Which of these steps are valid? Checking proposed lower bounds for the ³P energy of Cu²⁵⁺

In Cu²⁵⁺, N = 4 electrons move around a fixed nucleus of charge Z = 29. In atomic units their nonrelativistic Hamiltonian is H = Σ h_i + Σ 1/r_ij, with h = −½∇² − Z/r and the second sum over the 6 pairs. We bound E, the lowest energy with total spin S = 1, orbital angular momentum L = 1 and even parity, in the continuum and not just in a basis set. H conserves those and the z components of S and L, so we fix them all. States and levels of H always mean those of this sector. Working is shown rounded, but the final bounds have been verified in interval arithmetic from the exact integrals. Bounds on E are rounded outwards, and other bounds may be too. Some working uses unrounded values, so its last digits may not match, and a number printed as zero may only be small.

Shells and pairs
The levels of h are −Z²/2n², which is −420.5 for the K shell (1s) and −105.125 for the L shell (2s and 2p). Call everything orthogonal to them external, or X. There h ≥ −Z²/18 = −46.7. The lowest occupation of the shells is K²L², with a one-electron energy of −(5/4)Z² = −1051.25. Its only ³P term comes from the configuration 1s² 2p². Call it Φ. Here are the hydrogenic pair states, with the mean number of pairs that Φ has in each.
pair | number | ⟨r₁₂⟩ | ⟨1/r₁₂⟩
1s² ¹S | 1 | 0.07543 | 18.12
1s2s ¹S | 0 | 0.2128 | 6.723
1s2s ³S | 0 | 0.2159 | 5.450
1s2p ¹P° | 1 | 0.1761 | 7.536
1s2p ³P° | 3 | 0.1856 | 6.546
2p² ³P | 1 | 0.2489 | 4.758

The upper bound
Summed over the pairs, the repulsion is 18.12 + 7.536 + 3·6.546 + 4.758 = 50.1, so the hydrogenic state has the energy −1001.2. With Z − q in place of Z in its orbitals, it has −(5/4)(Z² − q²) + 1.726(Z − q). That is least at q = 0.690, and gives E ≤ −1001.7. Hydrogenic orbitals with the separate charges 28.6 for 1s and 27 for 2p give E ≤ −1002.2.

A valid lower bound to start from
Bazley's inequality says that 1/r₁₂ ≥ Π(Π r₁₂ Π)⁻¹Π for any projector Π on pair states. For each pair we may choose Π according to where the other electrons are, since that commutes with everything that acts on the pair. Take Π to project on the KK, KL or LL pair states, whichever makes the number of K electrons 2. The resulting Hamiltonian conserves the occupation of the shells. With two K electrons, each pair within the K and L shells keeps a repulsion of 1/⟨r₁₂⟩. All other pairs keep nothing.

Φ keeps a repulsion of 13.26 + 5.677 + 3·5.389 + 4.017 = 39.1, which gives an energy of −1012.1. Each other occupation that occurs in the sector has a floor under its energy.
occupation | one-electron energy ≥ | lowest term | repulsion kept | floor
K²LX | −992.8 | 1s² 2s ²S | 22.6 | −970.3
K²X² | −934.4 | 1s² ¹S | 13.3 | −921.2
Of the remaining occupations that symmetry doesn't rule out, KL³ has the lowest floor, −735.9.
So −1012.2 ≤ E ≤ −1002.2. Here, as exercises, are some proposals for other steps that a proof might take. We set them knowing the answers, and any of them may be wrong on purpose. An operator inequality has to hold in every state, so one test function can refute it, but only an argument can confirm it.

Proposal 1
Sharpen Bazley's inequality for the KL and LL pairs of Φ, by letting a pair that leaves its shells attract with strength κ = 33. Those pairs now lose Δ = 6.07 of their repulsion, and the parts of ψ/r₁₂ that leave their shells have a total squared norm of σ² = 77.8. The Schur complement cuts the loss to 1/(1/Δ + κ/σ²) = 1.70. Since −970.3 − κ is still high enough, E ≥ −1007.8.
Check: The inequality for each pair is right. But a state pays κ once for every pair whose removal leaves the same shells as removing one of those pairs from K²L². The lowest floor after paying is that of K²LX, which has three such pairs, and falls to −970.3 − 3·33 = −1069.3. So the step is unproved, and that floor is all that it gives.

Proposal 2
Let the pair state ψ = 1s² ¹S keep more, at the price of an attraction in every other pair state: 1/r₁₂ ≥ 16.3|ψ⟩⟨ψ| − κ(1 − |ψ⟩⟨ψ|), with κ = 100.
Check: This gives up 18.12 − 16.3 = 1.82 in ψ. Test it on f = [1 + c(r₁₂ − ⟨r₁₂⟩)]ψ, which keeps the electrons further apart and has ⟨ψ|f⟩ = 1. With u = ⟨r₁₂⟩⟨1/r₁₂⟩ − 1 = 0.367, its repulsion is ⟨1/r₁₂⟩ − 2cu + c²u⟨r₁₂⟩, and its weight outside ψ is c² times the variance of r₁₂, which is 0.00144. At the worst c, 2.13, we find that ψ must give up at least 0.367²/(0.367·0.0754 + 100·0.00144) = 0.783. The step passes that test, but a test is no proof. For a sufficient condition, the Schur complement shows that it is enough to give up 1/(1/Δ + κ/σ²), where Δ = ⟨1/r₁₂⟩ − 1/⟨r₁₂⟩ = 4.87 and σ² = 232 is the variance of 1/r₁₂. That comes to 1.57, so the step is valid.

Proposal 3
Suppose that an outer electron feels the screening potential 1.5/(r + 0.026). Make its levels exactly solvable, with 1.5/(r + 0.026) ≥ 0.9/r − 0.0023/r².
Check: Multiplied by r²(r + 0.026), this says that 0.600r² − 0.0211r + 0.0000598 ≥ 0. That needs 0.0211 to be at most 2√(0.600·0.0000598) = 0.0120. So the step is false. At r = 0.0176 the two sides are 34.4 and 43.7.

Proposal 4
The same floors, taken over all terms, show that the ground-state energy of Cu²⁶⁺ is at least −923.6. Sum that over the 4 ways of leaving one electron out, and divide by 3. That gives E ≥ −1231.5.
Check: The sum has each h three times, and each pair's repulsion two times. After dividing, it is H less 1/3 of the repulsion, which is below H. So the step is valid. But the bound would be sharp only if every three electrons included two K electrons, as if the K shell held 8/3.

Proposal 5
Raise the floor under external d electrons. Count the d orbitals χ with radial part r² exp(−5.3r) along with the K and L shells. Then every d orbital orthogonal to all of these has ⟨h⟩ ≥ −31.
Check: χ has the weight 0.536 in 3d, at −46.7, and 0.459 in 4d, at −26.3. The combination of those two that is orthogonal to χ has ⟨h⟩ = −(0.459·46.7 + 0.536·26.3)/0.995 = −35.7. So the step is false. In the other direction, an orbital orthogonal to χ has a weight of at most 1 − 0.536 in 3d, and the rest is at −26.3 or above. So ⟨h⟩ ≥ −35.8 is valid.

Proposal 6
For ψ = 1s2p ³P°, start from Bazley's inequality for a higher power, 1/r₁₂² ≥ |ψ⟩⟨ψ|/⟨r₁₂²⟩, and take the square root of both sides.
Check: The two sides don't commute, but powers between 0 and 1 preserve inequalities between positive operators all the same (Löwner and Heinz). So the step is valid. With ⟨r₁₂²⟩ = 0.0406 it keeps 4.97, against 1/⟨r₁₂⟩ = 5.39.

Proposal 7
Use the screened 2p orbitals of charge 27, with projector p, in place of the hydrogenic ones. For l = 1, bound the one-electron operator by h ≥ −105.93p − 67(1 − p).
Check: In the screened orbital itself ⟨h⟩ = −104.62, so no harm shows there. But h couples it to other orbitals. Its squared overlap with the true 2p is [4·27·29/56²]⁵ = 0.99364. In the true orbital the left side is −105.12, and the right side is −105.93·0.99364 − 67·0.00636 = −105.68. To find a valid coefficient, note that h + 67 has one negative level with l = 1, and that the next level of h is −46.72. So the mean of its inverse in the screened orbital is at most G = −0.99364/38.12 + 0.00636/20.28 = −0.02575. Since that is negative, h + 67 ≥ p/G. Any coefficient of p up to −67 + 1/G = −105.84 is therefore valid, and so is the step.